Delsarte–Yudin and Cohn–Woo three-point bounds for 19 particles on the sphere S⁷ with the Coulomb repulsion 1/r

N = 19 classical particles lie on the unit sphere in ℝ⁸, and r is the chord between two. The energy E sums 1/r over all 171 pairs, and E₀ is its minimum.

Bounds are rounded outwards (lower ones down, upper ones up). The percentages that pairs and triples leave or close come from the printed bounds.

With t = x·y = 1 − r²/2, a pair has f(t) = 1/(2 − 2t)^(1/2). The zonal polynomials of S⁷ are P₁ = t, P₂ = (8t² − 1)/7, P₃ = (10t³ − 3t)/7, P₄ = (40t⁴ − 20t² + 1)/21, … By the addition theorem, each structure factor S_k = 1 + (2/19) Σ_pairs P_k(t) is a sum of squares. For h = Σ c_k P_k,
E = 180.5 c₀ − 9.5 h(1) + Σ_pairs (f − h) + 9.5 Σ_(k≥1) c_k S_k,
so E₀ ≥ 180.5 c₀ − 9.5 h(1) if h ≤ f and c₁, c₂, … ≥ 0.

Where should h touch f? The uniform moments are ⟨t^j⟩ = 0, 1/8, 0, 3/80, … If S₁ to S_m vanished, a particle's 18 partners would have Σ t^j = 19⟨t^j⟩ − 1 = −1, 11/8, −1, −23/80, … up to j = m. Rule m, the Gauss or Radau quadrature for these sums, puts w partners at each root t of a polynomial. As f's derivatives are nonnegative, its Hermite interpolant there is an h ≤ f. Each has c_k ≥ 0, and proves E₀ ≥ 9.5 Σ w f. The last column is the rule's own 1 + Σ w P_(m+1)(t), which no real configuration can make negative. All entries are calculated from the unrounded t and w.
m | polynomial | t (w) | f(t) | lower bound | S_(m+1)
1 | 18t + 1 | −1/18 (18) | 0.6882 | 117.69 | −1.5
2 | (t + 1)(136t − 3) | −1 (1.37), 0.022 (16.63) | 0.5000, 0.7150 | 119.478 | −0.52
3 | 80t² + 56t − 3 | −3/4 (2.38), 1/20 (15.63) | 0.5345, 0.7255 | 119.748 | 2.0
At m = 4, the rule has a root outside (−1, 1). Rule 3 has S₅ = 1.2, S₆ = 0.59, S₇ = 1.0, S₈ = 1.1, S₉ = 1.1, and nothing negative up to k = 16, so by duality those degrees add nothing.

For an explicit h of degree 3, round the nodes to −0.8, −0.8, 0, 0 (doubled where h is tangent). Calculated unrounded and shown to 5 decimals, f's divided differences are
order 0: 0.52705, 0.52705, 0.70711, 0.70711
order 1: 0.1464, 0.22508, 0.35355
order 2: 0.09834, 0.1606
order 3: 0.07782
h = 0.52705 + 0.1464(t + 0.8) + 0.09834(t + 0.8)² + 0.07782(t + 0.8)²t
= 0.70711 + 0.35355t + 0.22285t² + 0.07782t³
= 0.73496 + 0.3769 P₁ + 0.195 P₂ + 0.05447 P₃.
Here f − h = (t + 0.8)²t² f⁽⁴⁾(ξ)/24 ≥ 0, h(1) = 1.36133 and E₀ ≥ 119.72.

Could real particles follow rule 3? Call its shells A, B. The polynomials ℓ_a = Σ ℓ_ak P_k that are 1 on shell a and 0 on the others are 0.0625 − 1.25 P₁, 0.9375 + 1.25 P₁. Sums of their products would be uniform averages, so a pair in shell c, at t, would carry 19 Σ ℓ_ak ℓ_bk P_k(t)/n_k − ℓ_a(1)δ_bc − ℓ_b(1)δ_ac triangles with the other sides a and b, where n_k = 1, 8 counts harmonics. The table uses the unrounded t and ℓ.
ab on c | Gram determinant | count
AA on A | −1.531 | −0.334
AB on A | −0.071 | 1.709
BB on A | 0.429 | 13.916
AA on B | −0.071 | 0.26
AB on B | 0.429 | 2.115
BB on B | 0.993 | 12.51
The count is negative for AA on A. The count is positive, although a negative determinant forbids the triangle, for AB on A and AA on B. About one particle, each of its B partners would see others at azimuthal cosines −0.754 (×2.115), 0.048 (×12.51), so (from the unrounded values) their structure factors on S⁶ would start 0, 0, 0.14, 1.94, 1.23, 0.49.

For three distinct particles x, y, z let u = x·y, v = x·z, p = y·z − uv and q = (1 − u²)(1 − v²). The zonal polynomials of the azimuths about x become Q₀ = 1, Q₁ = p, Q₂ = (7p² − q)/6, Q₃ = (3p³ − pq)/2, Q₄ = (33p⁴ − 18p²q + q²)/16, Q₅ = (143p⁵ − 110p³q + 15pq²)/48, … Averaged over triples, M_k[i, j] = 17⟨u^i v^j Q_k⟩ + ⟨u^(i+j) (1 − u²)^k⟩ is positive semidefinite, by the same addition theorem, and the Gram determinant requires q ≥ p². A semidefinite program adds this up to total degree D, and interval arithmetic verifies its bound.
D | moments | nearest shells t (w) with w > 0.06, uncertified | lower bound | seconds
6 | 22 | −1 (0.5), −0.66 (1.9), 0.01 (11.2), 0.13 (4.4) | 119.790 | 0.08
8 | 40 | −0.83 (1.7), −0.09 (6.6), 0.1 (9.4), 0.38 (0.3) | 119.8722 | 0.3
10 | 66 | −1 (0.4), −0.79 (1.2), −0.46 (0.4), −0.03 (11.5), 0.18 (4.5) | 119.8830 | 0.9
12 | 101 | …, −0.94 (0.3), −0.75 (1.1), −0.15 (2.2), 0.02 (12.2), 0.26 (1.9) | 119.8910 | 2.5
14 | 146 | …, −0.79 (1.3), −0.36 (0.3), −0.01 (13.2), 0.11 (1.4), 0.29 (1.5) | 119.8929 | 5.3
16 | 203 | …, −0.51 (0.1), −0.12 (0.9), 0.01 (13.5), 0.23 (0.6), 0.3 (1.2) | 119.8931 | 24

The best of 1000 numerical descents has, numerically, 2 kinds of site (14 + 5). Its pairs lie at t = −1 (×7), −0.809 (×5), −1/6 (×42), 0 (×70), 1/6 (×42), 0.309 (×5), where f = 0.5000, 0.5257, 0.6547, 0.7071, 0.7746, 0.8507 (at the unrounded t). Its verified energy gives 119.8931 ≤ E₀ ≤ 119.9079. Random positions average 128.686, so the correlation energy (the amount that the upper bound saves) is 8.778. Pairs alone leave 1.8% of the correlation energy. Triples close 26.3% of that at D = 6, 77.7% at D = 8, 84.4% at D = 10, 89.4% at D = 12, 90.6% at D = 14 and 90.7% at D = 16, leaving 0.17%.

At D = 8 the gain over pairs (uncertified) falls to 70% without M₀, 29% without M₁ and 62% without M₂. It stays above 95% without any one of q ≥ p², M₃ and M₄. At D = 16, S₁ to S₅ are 0, 0.0051, 0.0079, 2.3, 0.61 in the relaxed optimum (where 0 means under 10⁻⁴) and 0, 0.0025, 0, 2.4, 0.22 in the trial. On the trial, the certificate's slack comes from penalized triangles (37%), M₃ (30%), M₂ (21%), M₀ (12%) and smaller terms (under 1%). No pair's slack can exceed the gap, so interval bounds on it show that a ground state has every r in [0.36, 0.48] or [0.76, 2].